A sum of squares for two coupled anharmonic coordinates

(a) A particle in two dimensions has H = −∇² + V with V = x⁴/2 − x³y/4 + 4y⁴ + 9y² (ħ²/2m = 1). E₀ is its lowest energy. Enclose E₀ between a sum of squares and a Gaussian.
(b) As in (a), with V = x⁴ − x³y/4 + 4y⁴ + 9y².
(c) As in (a), with V = 2x⁴ − x³y/4 + 4y⁴ + 9y².

Bounds are rounded outwards (lower ones down, upper ones up). Gaps and percentages come from the rounded numbers as printed.

(a) For any real vector field W, H = ΣAᵢ†Aᵢ + U with Aᵢ = ∂ᵢ + Wᵢ and U = V + div W − |W|². So E₀ ≥ min U.

W = (x, y) has div W = 2 and |W|² = x² + y², so
  U = x⁴/2 − x³y/4 + 4y⁴ − x² + 8y² + 2
    = (1/2)(x² − xy/4 − 2y² − 1)² + 2(y² − xy/8)² + (31/16)(xy − 2/31)² + 6y² + 185/124
and E₀ ≥ 185/124 > 1.491.

W = (4x/5, 16y/5) has div W = 4 and |W|² = 16x²/25 + 256y²/25, so
  U = x⁴/2 − x³y/4 + 4y⁴ − 16x²/25 − 31y²/25 + 4
    = (1/2)(x² − xy/4 − y²/5 − 16/25)² + (199/50)(−5xy/796 + y² − 171/995)² + (671/3980)(xy − 1/2)² + 7271/2000
and E₀ ≥ 7271/2000 > 3.635.

Upper bound. Let ψ² be Gaussian with covariance C = [[α, κ], [κ, β]] and mean 0, so that its kinetic energy is tr C⁻¹/4. Here ⟨V⟩ = 3α²/2 − 3ακ/4 + 12β² + 9β. With α = 2/5, β = 3/20 and κ = 1/250, E₀ ≤ (9375/14996 + 6250/3749) + (6/25 − 3/2500 + 27/100 + 27/20) < 4.152.

So 3.635 ≤ E₀ ≤ 4.152, a gap of 13% of the zero-point energy. Numerically (uncertified) E₀ ≈ 4.1165. On the same scale the lower bounds 1.491 and 3.635 miss it by 64% and 12%, and the upper by 0.86%.

(b) W = (x, y) has div W = 2 and |W|² = x² + y², so
  U = x⁴ − x³y/4 + 4y⁴ − x² + 8y² + 2
    = (x² − xy/8 − y²/2 − 1/2)² + (15/4)(−xy/60 + y² + 1/15)² + (59/60)(xy − 7/118)² + 7y² + 1633/944
and E₀ ≥ 1633/944 > 1.729.

W = (x, 16y/5) has div W = 21/5 and |W|² = x² + 256y²/25, so
  U = x⁴ − x³y/4 + 4y⁴ − x² − 31y²/25 + 21/5
    = (x² − xy/8 − y²/8 − 41/80)² + (255/64)(−xy/255 + y² − 783/4250)² + (239/1020)(xy − 432/5975)² + (1/40)(x − 2y)² + 90841/23900
and E₀ ≥ 90841/23900 > 3.800.

Upper bound. Here ⟨V⟩ = 3α² − 3ακ/4 + 12β² + 9β. With α = 2/5, β = 3/20 and κ = 0, E₀ ≤ (5/8 + 5/3) + (12/25 + 27/100 + 27/20) = 527/120 < 4.392.

So 3.800 ≤ E₀ ≤ 4.392, a gap of 14% of the zero-point energy. Numerically (uncertified) E₀ ≈ 4.3357. On the same scale the lower bounds 1.729 and 3.800 miss it by 60% and 12%, and the upper by 1.3%.

(c) W = (3x/2, 3y/2) has div W = 3 and |W|² = 9x²/4 + 9y²/4, so
  U = 2x⁴ − x³y/4 + 4y⁴ − 9x²/4 + 27y²/4 + 3
    = 2(x² − xy/16 − 3y²/8 − 9/16)² + (119/32)(−3xy/238 + y² − 3/238)² + (355/238)(xy − 27/568)² + 6y² + 21477/9088
and E₀ ≥ 21477/9088 > 2.36.

W = (5x/4, 13y/4) has div W = 9/2 and |W|² = 25x²/16 + 169y²/16, so
  U = 2x⁴ − x³y/4 + 4y⁴ − 25x²/16 − 25y²/16 + 9/2
    = 2(x² − xy/16 − y²/8 − 25/64)² + (127/32)(−xy/254 + y² − 225/1016)² + (125/254)(xy − 17/160)² + 8181/2048
and E₀ ≥ 8181/2048 > 3.99.

Upper bound. Here ⟨V⟩ = 6α² − 3ακ/4 + 12β² + 9β. With α = 3/10, β = 3/20 and κ = 0, E₀ ≤ (5/6 + 5/3) + (27/50 + 27/100 + 27/20) = 233/50 = 4.66.

So 3.99 ≤ E₀ ≤ 4.66, a gap of 15% of the zero-point energy. Numerically (uncertified) E₀ ≈ 4.612. On the same scale the lower bounds 2.36 and 3.99 miss it by 49% and 13%, and the upper by 1.0%.